The hyperfine ground state of a donor with 55 nuclei

A spin 1/2, S₁, has H = Σ A S₁·I (model values, MHz) with 1 × ⁷⁵As (I = 3/2, A = 10), 6 × ²⁹Si (I = 1/2, A = 5), 24 × ²⁹Si (I = 1/2, A = 3) and 24 × ²⁹Si (I = 1/2, A = 2). Bound the lowest energy E₀.

Bounds are rounded outwards (lower ones down, upper ones up), term by term in the sums for δ. Errors come from the printed bounds.

E₀ is at least the sum of the minima of H's parts, and for spins a ≤ b a dot product lies between −a(b+1) and ab. Nucleus by nucleus, E₀ ≥ −10×(1/2)×(3/2 + 1) − 6×5×(1/2)×(1/2 + 1) − 24×3×(1/2)×(1/2 + 1) − 24×2×(1/2)×(1/2 + 1) = −125.

Call the groups' total spins S₂ to S₅. A star of bonds has no sign problem, so by Perron–Frobenius the ground state has each at its largest size, K = 3/2 for S₂, 6×1/2 = 3 for S₃, 24×1/2 = 12 for S₄ and 24×1/2 = 12 for S₅. Lieb–Mattis gives its total spin, S = |3/2 + 3 + 12 + 12 − 1/2| = 28. The collinear state gives E₀ ≤ −(1/2)×(10×3/2 + 5×3 + 3×12 + 2×12) = −45, and group by group E₀ ≥ −10×(1/2)×(3/2 + 1) − 5×(1/2)×(3 + 1) − 3×(1/2)×(12 + 1) − 2×(1/2)×(12 + 1) = −55.

Slice the couplings into nested layers, each with one coupling to a sum of spins S(…):
  5 S₁·S₂ ≥ −5×(1/2)×(3/2 + 1) = −6.25
  2 S₁·S(2,3) ≥ −2×(1/2)×(9/2 + 1) = −5.5
  S₁·S(2,3,4) ≥ −1×(1/2)×(33/2 + 1) = −8.75
  2 S₁·S(2,3,4,5) ≥ −2×(1/2)×(57/2 + 1) = −29.5
So E₀ ≥ −50.

For spin 1/2 and A > 0 the ground state has every group up and the central spin down, mixed with single flip-flops. Its energy is −ΣAK/2 − δ, where the secular equation reads δ = Σ A²K/(2ΣAK + 2δ − A). Here 2ΣAK = 180 and A²K = 10²×3/2 = 150, 5²×3 = 75, 3²×12 = 108, 2²×12 = 48. The right side falls with δ, so upper and lower bounds alternate, starting from half the largest A:
  δ ≤ 5 gives δ ≥ 150/180 + 75/185 + 108/187 + 48/188 ≥ 0.833 + 0.405 + 0.577 + 0.255 = 2.07
  δ ≥ 2.07 gives δ ≤ 150/174.14 + 75/179.14 + 108/181.14 + 48/182.14 ≤ 0.862 + 0.419 + 0.597 + 0.264 = 2.142
  δ ≤ 2.142 gives δ ≥ 150/174.284 + 75/179.284 + 108/181.284 + 48/182.284 ≥ 0.8606 + 0.4183 + 0.5957 + 0.2633 = 2.1379
  δ ≥ 2.1379 gives δ ≤ 150/174.2758 + 75/179.2758 + 108/181.2758 + 48/182.2758 ≤ 0.8608 + 0.4184 + 0.5958 + 0.2634 = 2.1384
So E₀ ≥ −(180/4 + 2.1384) = −47.1384, and E₀ ≤ −47.1379.

From above, couple spins of sizes a and b to c (a ⊗ b → c), step by step. In a coupled state Sᵢ acts as gᵢS(X) (projection theorem), with g = 1 at first. Joining X to Y adds the energy G times the product S(X)·S(Y), where G = Σ A gᵢgⱼ over the bonds between them:
  Align S(2,3,4,5) to 57/2: g = 1/19 for spin 3/2, 2/19 for spin 3 and 8/19 for spin 12.
  S₁ with S(2,3,4,5), 1/2 ⊗ 57/2 → 28: product (812 − 0.75 − 840.75)/2 = −14.75, G = 10×(1/19) + 5×(2/19) + 3×(8/19) + 2×(8/19) = 60/19, energy −885/19.
So E₀ ≤ −885/19, with S = 28.

Diagonalizing 5 states certifies −47.13817 ≤ E₀ ≤ −47.13816 MHz. Measured from the upper end, and relative to the 2.13816 that it gains below the collinear state, the errors are 3642% for nuclei, 368% for groups, 134% for layers, 0.011% for δ's lower bound on E₀ and 26% for the coupled state. At total Sᶻ = 28, ⟨Sᶻ⟩ ≈ −0.477 for S₁, 1.490 for S₂, 2.995 for S₃, 11.994 for S₄ and 11.997 for S₅, which add up to it apart from rounding.